# Ruling out fractional charges with products of consecutive integers: H₅⁻ as a straight chain with spacing 1.15 Å

H₅⁻, as a straight chain with spacing 1.15 Å. We keep all 6 electrons, in 5 atom-centred combinations of ROHF/cc-pVDZ orbitals of the triplet. They are 1 = s(H1), 2 = s(H2), 3 = s(H3), 4 = s(H4), 5 = s(H5). Only h_pp and the Coulomb integrals (pp|qq) are kept, with the mean field of the other repulsion integrals included in h.

H = Σ h_pq E_pq + ½ Σ (pq|rs) (E_pq E_rs − δ_qr E_ps), where E_pq = a†_p↑ a_q↑ + a†_p↓ a_q↓. It is defined by these rounded integrals, in millihartree, with h_pq = h_qp and (pq|rs) = (qp|rs) = (rs|pq). Any others are zero.
h11 = −1305, h22 = −1628, h33 = −1692, h44 = −1628, h55 = −1305
(11|11) = 584, (11|22) = 355, (11|33) = 211, (11|44) = 150, (11|55) = 108, (22|22) = 692, (22|33) = 408, (22|44) = 234, (22|55) = 150, (33|33) = 767, (33|44) = 408, (33|55) = 211, (44|44) = 692, (44|55) = 355, (55|55) = 584

Proved bounds with decimals are rounded down, and the gaps between bounds come from the printed numbers. Means, estimates and other approximate numbers below are rounded one at a time, so a list of them can miss its exact total in the last digit, and one that shows as zero may just be small. The bounds and gains that are used to compare choices come from unrounded coefficients, so a proof with rounded ones can differ from them. Choices that are combined are tuned again together, so their gains do not simply add.

With no hopping, H depends only on the occupations n_p, which are 0, 1 or 2 and add up to 6:
H = Σ h_pp n_p + ½ Σ (pp|pp) n_p (n_p − 1) + Σ_{p<q} (pp|qq) n_p n_q.
Its lowest value E belongs to the best way of assigning whole electrons to the atoms' orbitals. Finding that is hard in general, and a lower bound that is to stay tight as a real molecule's bonds are pulled apart has to solve a problem of this type. The aim is to prove which assignment is best without listing them all.

## Letting the occupations be any real numbers

Eliminate n5 with the total, and complete the square in each of the others. The weights are all positive, and the constant that is left gives E ≥ −4987.2. All the squares vanish when every orbital has the same potential, as in electronegativity equalization, which happens at
n ≈ (1.44, 1.09, 0.95, 1.09, 1.44).

## A good assignment

Rounding these so as to keep their total gives the occupations 21111, with the energy −4865. Now try moving one electron at a time.
From 21111, the best moves change the energy by 108 for 1 → 2, 108 for 1 → 4, 0 for 1 → 5 and 187 for 2 → 5. None of them lowers it, so E ≤ −4865.

## Using that they are integers

Any sum q of occupations, with signs, is an integer, so (q − k)(q − k − 1) ≥ 0 for every integer k. Products of any two of the n_p and 2 − n_p are nonnegative too. We may subtract positive multiples of these from H, so long as its quadratic part stays positive, and complete the squares again. A product can help only if it is negative where the bound is now reached. And if the proof is to be exact, the product must be zero for the best assignment.

So in each round we use the unrounded occupations to evaluate (q − k)(q − k − 1) for every short sum q, with the k that makes it lowest, and every product of two of the n_p and 2 − n_p. Each table below has up to ten of the negative ones, picked to favour those that are short, strongly negative, and zero for our assignment. Rounding their tuned multiples can make the quadratic part negative, so we try five choices of safety margin and number of decimals, and keep the first whose bound rounds up to the highest integer.

## Round 1

With sums of up to three occupations, there are 110 products to choose from.

| product | its value there | gain, if it alone is added (computed) |
| --- | --- | --- |
| (n1 − 1)(n1 − 2) | −0.25 | 45 |
| (n5 − 1)(n5 − 2) | −0.25 | 45 |
| (n1 + n2 − 2)(n1 + n2 − 3) | −0.25 | 54 |
| (n1 + n3 − 2)(n1 + n3 − 3) | −0.24 | 17 |
| (n1 + n4 − 2)(n1 + n4 − 3) | −0.25 | 25 |
| (n1 − n3)(n1 − n3 − 1) | −0.25 | 26 |
| (n2 + n5 − 2)(n2 + n5 − 3) | −0.25 | 25 |
| (n3 + n5 − 2)(n3 + n5 − 3) | −0.24 | 17 |
| (n3 − n5 + 1)(n3 − n5) | −0.25 | 26 |
| (n4 + n5 − 2)(n4 + n5 − 3) | −0.25 | 54 |

Each of these is zero for 21111.

Tuning all the multiples together, and leaving out those that add little, subtract
66.5(n5 − 1)(n5 − 2) + 102.5(n1 + n2 − 2)(n1 + n2 − 3) + 67.8(n1 − n3)(n1 − n3 − 1) + 68.2(n2 + n5 − 2)(n2 + n5 − 3) + 170.7(n4 + n5 − 2)(n4 + n5 − 3)
Completing the squares exactly then gives E ≥ −4869.0.

## Round 2

With the best multiples the quadratic part becomes flat in some directions, so the bound is now reached on a whole line or plane, and what matters is a product's mean over a distribution there. The distribution that the products so far can't rule out has means and variances of about
(1.43, 1.12, 0.88, 1.12, 1.44) and (0.25, 0.00, 0.00, 0.00, 0.25).

| product | its mean there | gain, if it alone is added (computed) |
| --- | --- | --- |
| (n2 − 1)(n2 − 2) | −0.11 | 1 |
| (n4 − 1)(n4 − 2) | −0.11 | 1 |
| n3 (n3 − 1) | −0.10 | 1 |
| (n2 + n4 − 2)(n2 + n4 − 3) | −0.18 | 3 |
| (n2 − n3)(n2 − n3 − 1) | −0.18 | 1 |
| (n3 − n4 + 1)(n3 − n4) | −0.18 | 1 |
| (n1 + n3 + n5 − 3)(n1 + n3 + n5 − 4) | −0.18 | 3 |
| (n1 + n5 − n2 − 1)(n1 + n5 − n2 − 2) | −0.19 | 3 |
| (n1 + n5 − n4 − 1)(n1 + n5 − n4 − 2) | −0.19 | 3 |
| (n2 + n4 − n3 − 1)(n2 + n4 − n3 − 2) | −0.23 | 2 |

Each of these is zero for 21111.

Tuning all the multiples together, and leaving out those that add little, subtract in all
46.7(n5 − 1)(n5 − 2) + 134.8(n1 + n2 − 2)(n1 + n2 − 3) + 50.5(n1 − n3)(n1 − n3 − 1) + 85.6(n2 + n5 − 2)(n2 + n5 − 3) + 157.8(n4 + n5 − 2)(n4 + n5 − 3) + 20.1(n2 − 1)(n2 − 2) + 18.2(n1 + n5 − n4 − 1)(n1 + n5 − n4 − 2)
Completing the squares exactly then gives E ≥ −4865.3.

## Result

Every assignment has an integer energy, so the bound can be rounded up. That proves that E = −4865 exactly for this Hamiltonian, and that no assignment is better than 21111. Letting the occupations be any real numbers made the first bound too low by about 122 millihartree.

# The same method for H₅⁻ as a straight chain with spacing 1.40 Å

H₅⁻, as a straight chain with spacing 1.40 Å. We keep all 6 electrons, in 5 atom-centred combinations of ROHF/cc-pVDZ orbitals of the triplet. They are 1 = s(H1), 2 = s(H2), 3 = s(H3), 4 = s(H4), 5 = s(H5). Only h_pp and the Coulomb integrals (pp|qq) are kept, with the mean field of the other repulsion integrals included in h.

H = Σ h_pq E_pq + ½ Σ (pq|rs) (E_pq E_rs − δ_qr E_ps), where E_pq = a†_p↑ a_q↑ + a†_p↓ a_q↓. It is defined by these rounded integrals, in millihartree, with h_pq = h_qp and (pq|rs) = (qp|rs) = (rs|pq). Any others are zero.
h11 = −1218, h22 = −1493, h33 = −1558, h44 = −1493, h55 = −1218
(11|11) = 595, (11|22) = 319, (11|33) = 182, (11|44) = 126, (11|55) = 91, (22|22) = 643, (22|33) = 354, (22|44) = 198, (22|55) = 126, (33|33) = 705, (33|44) = 354, (33|55) = 182, (44|44) = 643, (44|55) = 319, (55|55) = 595

With no hopping, H depends only on the occupations n_p, which are 0, 1 or 2 and add up to 6:
H = Σ h_pp n_p + ½ Σ (pp|pp) n_p (n_p − 1) + Σ_{p<q} (pp|qq) n_p n_q.
Its lowest value E belongs to the best way of assigning whole electrons to the atoms' orbitals.

## Letting the occupations be any real numbers

Eliminate n5 with the total, and complete the square in each of the others. The weights are all positive, and the constant that is left gives E ≥ −4773.5. All the squares vanish when every orbital has the same potential, as in electronegativity equalization, which happens at
n ≈ (1.35, 1.14, 1.02, 1.14, 1.35).

## A good assignment

Rounding these so as to keep their total gives the occupations 21111, with the energy −4634. Now try moving one electron at a time.
From 21111, the best moves change the energy by 52 for 1 → 2, 124 for 1 → 3, 52 for 1 → 4 and 0 for 1 → 5. None of them lowers it, so E ≤ −4634.

## Round 1

With sums of up to three occupations, there are 110 products to choose from.

| product | its value there | gain, if it alone is added (computed) |
| --- | --- | --- |
| (n1 − 1)(n1 − 2) | −0.23 | 32 |
| (n2 − 1)(n2 − 2) | −0.12 | 4 |
| (n4 − 1)(n4 − 2) | −0.12 | 4 |
| (n5 − 1)(n5 − 2) | −0.23 | 32 |
| (n1 + n2 − 2)(n1 + n2 − 3) | −0.25 | 57 |
| (n1 + n3 − 2)(n1 + n3 − 3) | −0.23 | 16 |
| (n1 + n4 − 2)(n1 + n4 − 3) | −0.25 | 29 |
| (n2 + n5 − 2)(n2 + n5 − 3) | −0.25 | 29 |
| (n3 + n5 − 2)(n3 + n5 − 3) | −0.23 | 16 |
| (n4 + n5 − 2)(n4 + n5 − 3) | −0.25 | 57 |

Each of these is zero for 21111.

Tuning all the multiples together, and leaving out those that add little, subtract
155(n1 − 1)(n1 − 2) + 63(n2 − 1)(n2 − 2) + 63(n4 − 1)(n4 − 2) + 155(n5 − 1)(n5 − 2) + 97(n1 + n2 − 2)(n1 + n2 − 3) + 96(n4 + n5 − 2)(n4 + n5 − 3)
Completing the squares exactly then gives E ≥ −4644.1.

## Round 2

With the best multiples the quadratic part becomes flat in some directions, so the bound is now reached on a whole line or plane, and what matters is a product's mean over a distribution there. The distribution that the products so far can't rule out has means and variances of about
(1.39, 1.00, 1.21, 1.00, 1.39) and (0.24, 0.00, 0.00, 0.00, 0.24).

| product | its mean there | gain, if it alone is added (computed) |
| --- | --- | --- |
| (n3 − 1)(n3 − 2) | −0.17 | 10 |
| (n1 + n5 − 2)(n1 + n5 − 3) | −0.17 | 9 |
| (n2 + n3 − 2)(n2 + n3 − 3) | −0.17 | 10 |
| (n2 − n3 + 1)(n2 − n3) | −0.17 | 3 |
| (n3 + n4 − 2)(n3 + n4 − 3) | −0.17 | 10 |
| (n3 − n4)(n3 − n4 − 1) | −0.17 | 3 |
| (n1 + n2 + n5 − 3)(n1 + n2 + n5 − 4) | −0.17 | 10 |
| (n1 + n4 + n5 − 3)(n1 + n4 + n5 − 4) | −0.17 | 10 |
| (n1 + n5 − n3 − 1)(n1 + n5 − n3 − 2) | −0.24 | 10 |
| (n2 + n3 + n4 − 3)(n2 + n3 + n4 − 4) | −0.17 | 9 |

Each of these is zero for 21111.

Tuning all the multiples together, and leaving out those that add little, subtract in all
155.7(n1 − 1)(n1 − 2) + 89.9(n2 − 1)(n2 − 2) + 154.2(n5 − 1)(n5 − 2) + 95.5(n1 + n2 − 2)(n1 + n2 − 3) + 98.5(n4 + n5 − 2)(n4 + n5 − 3) + 90.1(n1 + n2 + n5 − 3)(n1 + n2 + n5 − 4)
Completing the squares exactly then gives E ≥ −4634.1.

## Result

Every assignment has an integer energy, so the bound can be rounded up. That proves that E = −4634 exactly for this Hamiltonian, and that no assignment is better than 21111. Letting the occupations be any real numbers made the first bound too low by about 140 millihartree.

# The same method for 12 electrons in 10 orbitals of the molecule C=COC=C with its C4–C5 bond stretched to 1.55 Å

The molecule C₄H₆O (SMILES C=COC=C, with its heavy atoms numbered from the left), with its C4–C5 bond stretched from 1.32 to 1.55 Å. Bond lengths in Å: O–C4 1.36; C5–H11 1.07. We keep 12 electrons in 10 atom-centred combinations of RHF/6-31G orbitals, and freeze the other 26. They are 1 = sp(O→C4), 2 = sp(C4→O), 3 = sp(C4→C5), 4 = sp(C5→C4), 5 = sp(O), 6 = sp(C5→H11), 7 = s(H11), 8 = p(O), 9 = p(C4), 10 = p(C5). Only h_pp and the Coulomb integrals (pp|qq) are kept, with the mean field of the other repulsion integrals included in h.

H = Σ h_pq E_pq + ½ Σ (pq|rs) (E_pq E_rs − δ_qr E_ps), where E_pq = a†_p↑ a_q↑ + a†_p↓ a_q↓. It is defined by these rounded integrals, in units of 5 millihartree, with h_pq = h_qp and (pq|rs) = (qp|rs) = (rs|pq). Any others are zero.
h1,1 = −1232, h2,2 = −999, h3,3 = −964, h4,4 = −889, h5,5 = −1123, h6,6 = −825, h7,7 = −600, h8,8 = −1081, h9,9 = −884, h10,10 = −780
(1,1|1,1) = 215, (1,1|2,2) = 111, (1,1|3,3) = 78, (1,1|4,4) = 51, (1,1|5,5) = 148, (1,1|6,6) = 41, (1,1|7,7) = 31, (1,1|8,8) = 156, (1,1|9,9) = 79, (1,1|10,10) = 44, (2,2|2,2) = 156, (2,2|3,3) = 127, (2,2|4,4) = 71, (2,2|5,5) = 79, (2,2|6,6) = 55, (2,2|7,7) = 40, (2,2|8,8) = 84, (2,2|9,9) = 120, (2,2|10,10) = 57, (3,3|3,3) = 163, (3,3|4,4) = 98, (3,3|5,5) = 62, (3,3|6,6) = 72, (3,3|7,7) = 50, (3,3|8,8) = 63, (3,3|9,9) = 122, (3,3|10,10) = 73, (4,4|4,4) = 157, (4,4|5,5) = 45, (4,4|6,6) = 127, (4,4|7,7) = 73, (4,4|8,8) = 45, (4,4|9,9) = 73, (4,4|10,10) = 116, (5,5|5,5) = 179, (5,5|6,6) = 38, (5,5|7,7) = 29, (5,5|8,8) = 143, (5,5|9,9) = 62, (5,5|10,10) = 40, (6,6|6,6) = 163, (6,6|7,7) = 100, (6,6|8,8) = 37, (6,6|9,9) = 58, (6,6|10,10) = 119, (7,7|7,7) = 165, (7,7|8,8) = 29, (7,7|9,9) = 43, (7,7|10,10) = 74, (8,8|8,8) = 154, (8,8|9,9) = 66, (8,8|10,10) = 39, (9,9|9,9) = 122, (9,9|10,10) = 60, (10,10|10,10) = 115

With no hopping, H depends only on the occupations n_p, which are 0, 1 or 2 and add up to 12:
H = Σ h_pp n_p + ½ Σ (pp|pp) n_p (n_p − 1) + Σ_{p<q} (pp|qq) n_p n_q.
Its lowest value E belongs to the best way of assigning whole electrons to the atoms' orbitals.

## Letting the occupations be any real numbers

Eliminate n10 with the total, and complete the square in each of the others. The weights are all positive, and the constant that is left gives E ≥ −6497.94. All the squares vanish when every orbital has the same potential, as in electronegativity equalization, which happens at
n ≈ (1.78, 0.56, 1.03, 0.99, 2.44, 1.19, 0.72, 1.19, 1.09, 1.02).

## A good assignment

Rounding these so as to keep their total gives the occupations 2111211111, with the energy −6477. Now try moving one electron at a time.
From 2111211111, the best moves change the energy by 8 for 1 → 8, 15 for 2 → 8, 7 for 2 → 9 and 19 for 3 → 9. None of them lowers it, so E ≤ −6477.

## Round 1

With sums of up to four occupations, there are 2450 products to choose from.

| product | its value there | gain, if it alone is added (computed) |
| --- | --- | --- |
| (n1 − 1)(n1 − 2) | −0.17 | 1.2 |
| (n5 − 2)(n5 − 3) | −0.25 | 4.4 |
| (n6 − 1)(n6 − 2) | −0.15 | 0.6 |
| (n8 − 1)(n8 − 2) | −0.15 | 0.4 |
| n1 (2 − n5) | −0.78 | 4.4 |
| n2 (n2 − 1) | −0.25 | 2.9 |
| n5 (2 − n5) | −1.07 | 4.4 |
| n7 (n7 − 1) | −0.20 | 4.3 |
| (n1 + n7 − 2)(n1 + n7 − 3) | −0.25 | 4.1 |
| (n5 + n9 − 3)(n5 + n9 − 4) | −0.25 | 1.5 |

Each of these is zero for 2111211111.

Tuning all the multiples together, and leaving out those that add little, subtract
4(n1 − 1)(n1 − 2) + 12(n8 − 1)(n8 − 2) + 11 n1 (2 − n5) + 13 n2 (n2 − 1) + 30 n7 (n7 − 1)
Completing the squares exactly then gives E ≥ −6482.78.

## Round 2

With the best multiples the quadratic part becomes flat in some directions, so the bound is now reached on a whole line or plane, and what matters is a product's mean over a distribution there. The distribution that the products so far can't rule out has means and variances of about
(1.84, 0.71, 1.02, 1.05, 1.97, 1.01, 1.00, 1.51, 0.90, 0.99) and (0.13, 0.21, 0.00, 0.00, 0.02, 0.00, 0.00, 0.25, 0.15, 0.00).

| product | its mean there | gain, if it alone is added (computed) |
| --- | --- | --- |
| (n1 + n2 − 2)(n1 + n2 − 3) | −0.24 | 0.6 |
| (n1 + n8 − 3)(n1 + n8 − 4) | −0.21 | 0.8 |
| (n2 + n9 − 1)(n2 + n9 − 2) | −0.23 | 1.6 |
| (n8 + n9 − 2)(n8 + n9 − 3) | −0.23 | 0.3 |
| (n1 + n2 + n10 − 3)(n1 + n2 + n10 − 4) | −0.24 | 0.5 |
| (n1 + n2 + n3 − 3)(n1 + n2 + n3 − 4) | −0.24 | 0.9 |
| (n1 + n2 + n5 − 4)(n1 + n2 + n5 − 5) | −0.25 | 0.3 |
| (n1 + n2 + n7 − 3)(n1 + n2 + n7 − 4) | −0.24 | 0.5 |
| (n2 + n5 + n9 − 3)(n2 + n5 + n9 − 4) | −0.24 | 0.6 |
| (n3 + n8 + n9 − 3)(n3 + n8 + n9 − 4) | −0.24 | 0.3 |

Each of these is zero for 2111211111.

Tuning all the multiples together, and leaving out those that add little, subtract in all
6.5(n1 − 1)(n1 − 2) + 11.9(n8 − 1)(n8 − 2) + 12.8 n1 (2 − n5) + 11.1 n2 (n2 − 1) + 29.8 n7 (n7 − 1) + 8.8(n2 + n9 − 1)(n2 + n9 − 2) + 4.9(n1 + n2 + n3 − 3)(n1 + n2 + n3 − 4)
Completing the squares exactly then gives E ≥ −6479.90.

## Round 3

With the best multiples the quadratic part becomes flat in some directions, so the bound is now reached on a whole line or plane, and what matters is a product's mean over a distribution there. The distribution that the products so far can't rule out has means and variances of about
(1.92, 0.88, 0.81, 1.09, 1.99, 1.01, 1.00, 1.31, 1.04, 0.95) and (0.07, 0.10, 0.04, 0.00, 0.02, 0.00, 0.00, 0.21, 0.04, 0.00).

| product | its mean there | gain, if it alone is added (computed) |
| --- | --- | --- |
| (n4 − 1)(n4 − 2) | −0.08 | 0.1 |
| n3 (n3 − 1) | −0.12 | 0.0 |
| (n1 + n8 − 3)(n1 + n8 − 4) | −0.11 | 0.2 |
| (n2 + n3 − 1)(n2 + n3 − 2) | −0.14 | 0.3 |
| (n3 + n10 − 1)(n3 + n10 − 2) | −0.13 | 0.0 |
| (n3 + n6 − 1)(n3 + n6 − 2) | −0.12 | 0.0 |
| (n3 − n4 + 1)(n3 − n4) | −0.15 | 0.0 |
| (n8 − n9)(n8 − n9 − 1) | −0.13 | 0.0 |
| (n2 + n3 + n9 − 2)(n2 + n3 + n9 − 3) | −0.19 | 2.2 |
| (n2 + n3 − n5 + 1)(n2 + n3 − n5) | −0.19 | 0.2 |

Each of these is zero for 2111211111.

Tuning all the multiples together, and leaving out those that add little, subtract in all
7.3(n1 − 1)(n1 − 2) + 12.4(n8 − 1)(n8 − 2) + 14.5 n1 (2 − n5) + 11.8 n2 (n2 − 1) + 31.7 n7 (n7 − 1) + 1.4(n1 + n2 + n3 − 3)(n1 + n2 + n3 − 4) + 1.4(n1 + n8 − 3)(n1 + n8 − 4) + 23.1(n2 + n3 + n9 − 2)(n2 + n3 + n9 − 3)
Completing the squares exactly then gives E ≥ −6477.69.

## Result

Every assignment has an integer energy, so the bound can be rounded up. That proves that E = −6477 exactly for this Hamiltonian, and that no assignment is better than 2111211111. Letting the occupations be any real numbers made the first bound too low by about 105 millihartree.